Ground state of 6 logarithmic charges on the interval (−1, 2) beside 3 fixed charges

6 classical unit charges move on the interval (−1, 2), with the pair energy −ln|x − x′|. Each also has the energy U(x) = −(3/2) ln|x + 1| − ln|x| − (3/2) ln|x − 2|, from a charge 3/2 fixed at −1, a charge 1 fixed at 0 and a charge 3/2 fixed at 2. Find the lowest energy E₀, and how many charges lie on each side of 0.

Bounds, including the cost of any other n, are rounded outwards (lower ones down, upper ones up). Gaps come from the printed bounds.

With the order fixed, and the number n of charges left of 0, every term is convex, so the energy lies above its tangent plane and a stationary point is that sector's minimum. Following Stieltjes, let y = Π(x − x_i). The force on x_i from the other mobile charges is y″/(2y′), and must equal U′ = −(3/2)/(x + 1) − 1/x − (3/2)/(x − 2). So (x³ − x² − 2x)y″ + (8x² − 5x − 4)y′ vanishes at all 6 zeros of y, and is a multiple of y. The leading power fixes the factor as 78x + λ, with λ still free.

Moving 78xy to the left leaves a tridiagonal eigenvalue problem for λ:
1 ↦ −78x
x ↦ −70x² − 5x − 4
x² ↦ −60x³ − 12x² − 12x
x³ ↦ −48x⁴ − 21x³ − 24x²
x⁴ ↦ −34x⁵ − 32x⁴ − 40x³
x⁵ ↦ −18x⁶ − 45x⁵ − 60x⁴
x⁶ ↦ −60x⁶ − 84x⁵
The leading minors of λ minus this matrix, by the three-term recursion, are
λ
λ² + 5λ − 312
λ³ + 17λ² − 1092λ − 3744
λ⁴ + 38λ³ − 2175λ² − 33876λ + 370656
λ⁵ + 70λ⁴ − 2879λ³ − 136116λ² + 1383264λ + 19049472
λ⁶ + 115λ⁵ − 1769λ⁴ − 343191λ³ − 304956λ² + 150403392λ + 101088000
λ⁷ + 175λ⁶ + 3619λ⁵ − 555171λ⁴ − 16543368λ³ + 337913424λ² + 7033796352λ − 22737521664

The last has 7 real roots. Each gives a y with a different n, as isolating its zeros in interval arithmetic shows, so every sector is covered. Σx and E use the unrounded zeros.
λ | Σx | zeros | n | E, at least
−111.801 | −2.878 | −0.906, −0.76, −0.575, −0.378, −0.197, −0.062 | 6 | 22.1997
−75.435 | −0.858 | −0.886, −0.71, −0.492, −0.27, −0.089, 1.59 | 5 | 11.0120
−44.257 | 0.875 | −0.86, −0.646, −0.386, −0.139, 1.205, 1.7 | 4 | 3.7574
−18.387 | 2.312 | −0.827, −0.561, −0.243, 0.832, 1.358, 1.752 | 3 | −0.2128
2.893 | 3.494 | −0.783, −0.442, 0.499, 0.997, 1.441, 1.783 | 2 | −1.454102
23.734 | 4.652 | −0.707, 0.267, 0.676, 1.109, 1.501, 1.806 | 1 | −0.2274
48.254 | 6.014 | 0.151, 0.45, 0.822, 1.207, 1.556, 1.827 | 0 | 3.8394
Each sector attains its E, so −1.454102 ≤ E₀ ≤ −1.454101, with n = 2. Any other n costs at least 1.2 more. For n = 2, y ≈ x⁶ − 3.494x⁵ + 2.451x⁴ + 2.586x³ − 2.664x² − 0.3198x + 0.4422.

Cluster bounds, for comparison. Averaging over all subsets of m charges, E is 30/(m(m − 1)) times the mean energy of a subset in the weaker field tU, with t = (m − 1)/5. The same equation gives a subset's minimum. The last column is the gap per pair, relative to the unit coupling.
m | t | best positions | minimum | factor | lower bound | gap
2 | 1/5 | −0.655, 1.568 | −0.809004 | 15 | −12.136 | 71%
3 | 2/5 | −0.687, 0.761, 1.693 | −1.36813 | 5 | −6.841 | 36%
4 | 3/5 | −0.699, 0.465, 1.18, 1.751 | −1.52016 | 5/2 | −3.801 | 16%
5 | 4/5 | −0.784, −0.393, 0.684, 1.292, 1.753 | −1.57969 | 3/2 | −2.370 | 6.1%